Entropy of the five-colouring problem on a three-dimensional net with coordination 6

The infinite net has sites A, B, C and D in each cell (x,y,z). The bonds are A–A(1,0,0), A–B, A–C(0,1,−1), A–D, A–D(0,0,−1), B–B(1,0,0), B–C, B–D(1,0,0), B–D(1,0,−1), C–C(1,0,0), C–D, C–D(1,−1,0) and their translates, where a bare letter means cell 0. Each site has one of the colours a, b, c, d, e, and δᵢⱼ is 1 for equal colours and 0 otherwise. The Boltzmann weight has a factor (1 − δᵢⱼ) for each bond. Z sums these weights on a box of N sites with free boundaries. Bound p = lim (ln Z)/N, the entropy per site.

Bounds are rounded outwards (lower ones down, upper ones up), and the gaps between them come from the printed numbers.

Label sublattices by x + y mod 2, and give the states a, b, c, d, e independent probabilities (0, 0, 1/3, 1/3, 1/3) on A₀, B₁, C₀ and D₁; (1/2, 1/2, 0, 0, 0) on A₁, B₀, C₁ and D₀, which breaks no exclusion. No state has an entropy above p, so p ≥ 0.8958.

Order the sites by z, then y, then x, then letter, and write the weight as a product of one factor W per site, which depends on that site and on a few earlier ones, its shield. Summing over the last site turns its W into a number R(shield), and so on backwards, so each site multiplies Z by between min R and max R. Moving a positive factor from some sites in one W to their translates in another leaves p unchanged, and can make R more even. Each site is numbered 0, and its shield 1, 2, … is the first k of its list.
A: A(−1,0,0), C(0,1,−1), D(0,0,−1), B(−1,0,0), D(1,0,−1), C(1,1,−1), D(2,0,−1), D(1,−1,0)
B: A, B(−1,0,0), D(1,0,−1), D(2,0,−1), D(1,−1,0), C(−1,0,0), D(2,−1,0), C(1,1,−1)
C: B, C(−1,0,0), D(1,−1,0), D(2,−1,0), D(0,−1,0), A, B(−1,0,0), D(3,−1,0)
D: C, A, B(−1,0,0), D(−1,0,0), D(0,1,−1), D(−2,0,0), B, D(−1,1,−1)
Shield states are listed up to permuting the colours. States that break an exclusion within the shield cannot occur, and are left out.

With nothing moved, only the sites that interact with site 0 matter.
A: W = (1 − δ₀₁)(1 − δ₀₂)(1 − δ₀₃), so R(aaa) = 4, R(aab) = R(aba) = R(abb) = 3, R(abc) = 2.
B: W = (1 − δ₀₁)(1 − δ₀₂)(1 − δ₀₃), so R(aaa) = 4, R(aab) = R(aba) = R(abb) = 3, R(abc) = 2.
C: W = (1 − δ₀₁)(1 − δ₀₂)(1 − δ₀₃), so R(aaa) = 4, R(aab) = R(aba) = R(abb) = 3, R(abc) = 2.
D: W = (1 − δ₀₁)(1 − δ₀₂)(1 − δ₀₃), so R(aaa) = 4, R(aab) = R(aba) = R(abb) = 3, R(abc) = 2.
Hence 2 × 2 × 2 × 2 ≤ e^(4p) ≤ 4 × 4 × 4 × 4, and 0.693 ≤ p ≤ 1.387.

At k = 4, move factors from 2,3 of B to 0,4 of B; 2,3 of C to 0,4 of C and 2,3 of D to 0,4 of A.
A: With the exclusion already obeyed on 1–4 and 3–4, W = (1 − δ₀₁)(1 − δ₀₂)(1 − δ₀₃) · (4/3)^δ₀₄, so R(aaab) = 4/3 + 3 = 13/3, R(aabc) = R(abac) = R(abbc) = 4/3 + 2 = 10/3, R(abab) = 3, R(abcb) = 2, R(abcd) = 4/3 + 1 = 7/3.
B: W = (1 − δ₀₁)(1 − δ₀₂)(1 − δ₀₃) · (4/3)^(δ₀₄ − δ₂₃), so R(aaab) = 13/4, R(aabc) = R(abac) = 4/3 + 2 = 10/3, R(abba) = R(abbb) = 9/4, R(abbc) = 5/2, R(abca) = R(abcb) = R(abcc) = 2, R(abcd) = 7/3, and otherwise R = 3.
C: W = (1 − δ₀₁)(1 − δ₀₂)(1 − δ₀₃) · (4/3)^(δ₀₄ − δ₂₃), so R(aaab) = 13/4, R(aabc) = R(abac) = 4/3 + 2 = 10/3, R(abba) = R(abbb) = 9/4, R(abbc) = 5/2, R(abca) = R(abcb) = R(abcc) = 2, R(abcd) = 7/3, and otherwise R = 3.
D: W = (1 − δ₀₁)(1 − δ₀₂)(1 − δ₀₃) · (3/4)^δ₂₃, so R(abba) = R(abbb) = R(abbc) = 3×3/4 = 9/4, R(abca) = R(abcb) = R(abcc) = R(abcd) = 2, and otherwise R = 3.
Hence 2 × 2 × 2 × 2 ≤ e^(4p) ≤ 13/3 × 10/3 × 10/3 × 3, and 0.693 ≤ p ≤ 1.244.

Next, arbitrary moved factors are optimized for each side separately, the lower one by a local search. The upper bound is then the Markov entropy decomposition, which replaces the entropy per site by that of a site given its shield. Gaps are relative to Δ ≈ 0.989, the midpoint of the best bounds.
k | shield states | p ≥ | p ≤ | gap/Δ | time
3 | 20 | 0.693 | 1.387 | 70% | 0.07 s
4 | 52 | 0.693 | 1.238 | 55% | 0.1 s
5 | 161 | 0.693 | 1.164 | 48% | 0.1 s
6 | 531 | 0.693 | 1.115 | 43% | 0.2 s
7 | 1,585 | 0.832 | 1.085 | 26% | 0.4 s
8 | 6,755 | 0.867 | 1.082 | 22% | 2 s

No lower bound in the table beats the product state's, so the result is 0.8958 ≤ p ≤ 1.082. The Bethe approximation, 0.9794, is not excluded by the bounds. At k = 6, the upper bound is 1.387 with nothing moved, no better with one-site factors, 1.134 with pairs and 1.115 with triples, as with all factors.